Ground-state positivity for four Pauli strings on two qubits

Each site has a spin ½ with Pauli matrices X, Y, Z, and a string is a product of these. Without a trial state, bound ⟨O⟩ from below in every ground state, for
  (a) H = −2Y₁ + X₁Z₂ − 2Y₁Z₂ − 2Y₁Y₂
    O = −X₁Z₂
  (b) H = 3Y₁ − 4X₁Z₂ − Y₁Z₂ − 3Y₁Y₂
    O = Y₁Y₂
  (c) H = −4Y₁ − 3X₁Z₂ + 2Y₁Z₂ + 3Y₁Y₂
    O = X₁Z₂

Lower bounds are rounded down. Percentages come from the rounded numbers as printed.

(a) No operator A can lower a ground state's energy E₀, so ⟨A†[H, A]⟩ = ⟨A†(H − E₀)A⟩ ≥ 0. Write Re for the Hermitian part. Squares have nonnegative means in any state. A commutator with H has mean 0 in any eigenstate. Take
  A₁ = 8Y₁ − 2iZ₁Z₂ − Z₂ − Y₂
    [H, A₁] = −8X₁Z₂ + 16iZ₁Z₂ − 4Y₁ − 8X₁ + 2iX₁X₂
    Re(A₁†[H, A₁]) = −64 + 16Y₁ − 130X₁Z₂ + 32Z₁X₂ + 20Y₁Z₂ + 8Y₁Y₂ + 8X₁ + 10X₁Y₂
  A₂ = 2X₂ − 3iY₁Z₂
    [H, A₂] = 4iX₁Y₂ + 6Z₁ − 8iY₁Y₂ + 8iY₁Z₂ − 12X₂
    Re(A₂†[H, A₂]) = −48 − 26X₁Z₂ + 24Z₁X₂ + 16Y₁Z₂ + 52Y₁Y₂
  A₃ = 5 + 5X₁Z₂ − 3Y₁Z₂ − 4Y₁Y₂ − 3iZ₁ − 3Z₁X₂
    A₃†A₃ = 93 + 56X₁Z₂ − 60Y₁Z₂ − 70Y₁Y₂ − 70Z₁X₂ − 42X₁Y₂
  i[H, Z₁Z₂]/2 = 2X₁Z₂ + Y₁ + 2X₁, whose mean is 0
  i[H, Z₁]/2 = 2X₁ + Y₁Z₂ + 2X₁Z₂ + 2X₁Y₂, whose mean is 0
Let W = 8Re(A₁†[H, A₁]) + 7Re(A₂†[H, A₂]) + 6A₃†A₃ − 123(i[H, Z₁Z₂]/2) + 86(i[H, Z₁]/2), and compare it with O term by term:
operator | coefficient in W | in 960·O
X₁Z₂ | 8·(−130) + 7·(−26) + 6·56 − 123·2 + 86·2 = −960 | −960
Y₁ | 8·16 − 123 = 5 | 0
Z₁X₂ | 8·32 + 7·24 + 6·(−70) = 4 | 0
Y₁Z₂ | 8·20 + 7·16 + 6·(−60) + 86 = −2 | 0
Y₁Y₂ | 8·8 + 7·52 + 6·(−70) = 8 | 0
X₁ | 8·8 − 123·2 + 86·2 = −10 | 0
X₁Y₂ | 8·10 + 6·(−42) + 86·2 = 0 | 0
1 | 8·(−64) + 7·(−48) + 6·93 = −290 | 0
So 960·O = W + 290 − 5Y₁ − 4Z₁X₂ + 2Y₁Z₂ − 8Y₁Y₂ + 10X₁. As ⟨W⟩ ≥ 0 and no string's mean exceeds 1 in size, ⟨O⟩ ≥ (290 − 5 − 4 − 2 − 8 − 10)/960 = 87/320 ≥ 0.2718.

Numerically (uncertified) the mean is 0.333, of which the bound proves 82%.

(b) Take
  A₁ = Z₂ + iY₁X₂
    [H, A₁] = 2Y₂ − 6iY₁X₂ − 6Z₂
    Re(A₁†[H, A₁]) = −12 + 12Y₁Y₂ + 2Y₁Z₂
  A₂ = Y₁Y₂ − 3Y₁Z₂ − 3iX₂
    A₂†A₂ = 19 − 6Y₁Z₂ − 18Y₁Y₂
Let W = 3Re(A₁†[H, A₁]) + A₂†A₂:
operator | in W | in 18·O
Y₁Y₂ | 3·12 − 18 = 18 | 18
Y₁Z₂ | 3·2 − 6 = 0 | 0
1 | 3·(−12) + 19 = −17 | 0
So 18·O = W + 17. As ⟨W⟩ ≥ 0, ⟨O⟩ ≥ 17/18 ≥ 0.9444.

Numerically the mean is 0.976, of which the bound proves 97%.

(c) Take
  A₁ = 2Y₁ + iZ₁Z₂
    [H, A₁] = 8X₁Z₂ − 12iZ₁Z₂ − 6Y₁ − 4X₁
    Re(A₁†[H, A₁]) = −24 + 8Y₁ + 30X₁Z₂ − 4Y₁Z₂
  A₂ = 4Y₁Z₂ − 6X₁ − 5X₁Z₂ − 5X₁Y₂
    [H, A₂] = −22iZ₁ − 16iZ₁Z₂ − 4iZ₁Y₂ − 6iX₂
    Re(A₂†[H, A₂]) = 232Y₁ + 118X₁Z₂ + 64X₁ + 206Y₁Z₂ + 158Y₁Y₂ − 30X₁Y₂
  A₃ = 2Z₁ + 5iZ₂ + 4X₂
    [H, A₃] = −16iX₁ − 12iY₁Z₂ − 30Y₁X₂ − 12iX₁Y₂ + 8iX₁Z₂ + 16iY₁Y₂
    Re(A₃†[H, A₃]) = −148Y₁ − 56X₁Z₂ − 174Y₁Y₂ − 80Y₁Z₂ + 40X₁ + 64X₁Y₂
  i[H, Z₁Z₂]/2 = 4X₁Z₂ − 3Y₁ − 2X₁, whose mean is 0
  i[H, Z₁]/2 = 4X₁ − 3Y₁Z₂ − 2X₁Z₂ − 3X₁Y₂, whose mean is 0
Let W = 20Re(A₁†[H, A₁]) + Re(A₂†[H, A₂]) + Re(A₃†[H, A₃]) + 82(i[H, Z₁Z₂]/2) + 15(i[H, Z₁]/2):
operator | in W | in 960·O
X₁Z₂ | 20·30 + 118 − 56 + 82·4 + 15·(−2) = 960 | 960
Y₁ | 20·8 + 232 − 148 + 82·(−3) = −2 | 0
Y₁Z₂ | 20·(−4) + 206 − 80 + 15·(−3) = 1 | 0
X₁ | 64 + 40 + 82·(−2) + 15·4 = 0 | 0
Y₁Y₂ | 158 − 174 = −16 | 0
X₁Y₂ | −30 + 64 + 15·(−3) = −11 | 0
1 | 20·(−24) = −480 | 0
So 960·O = W + 480 + 2Y₁ − Y₁Z₂ + 16Y₁Y₂ + 11X₁Y₂. Thus ⟨O⟩ ≥ (480 − 2 − 1 − 16 − 11)/960 = 15/32 ≥ 0.4687.

Numerically the mean is 0.541, of which the bound proves 87%.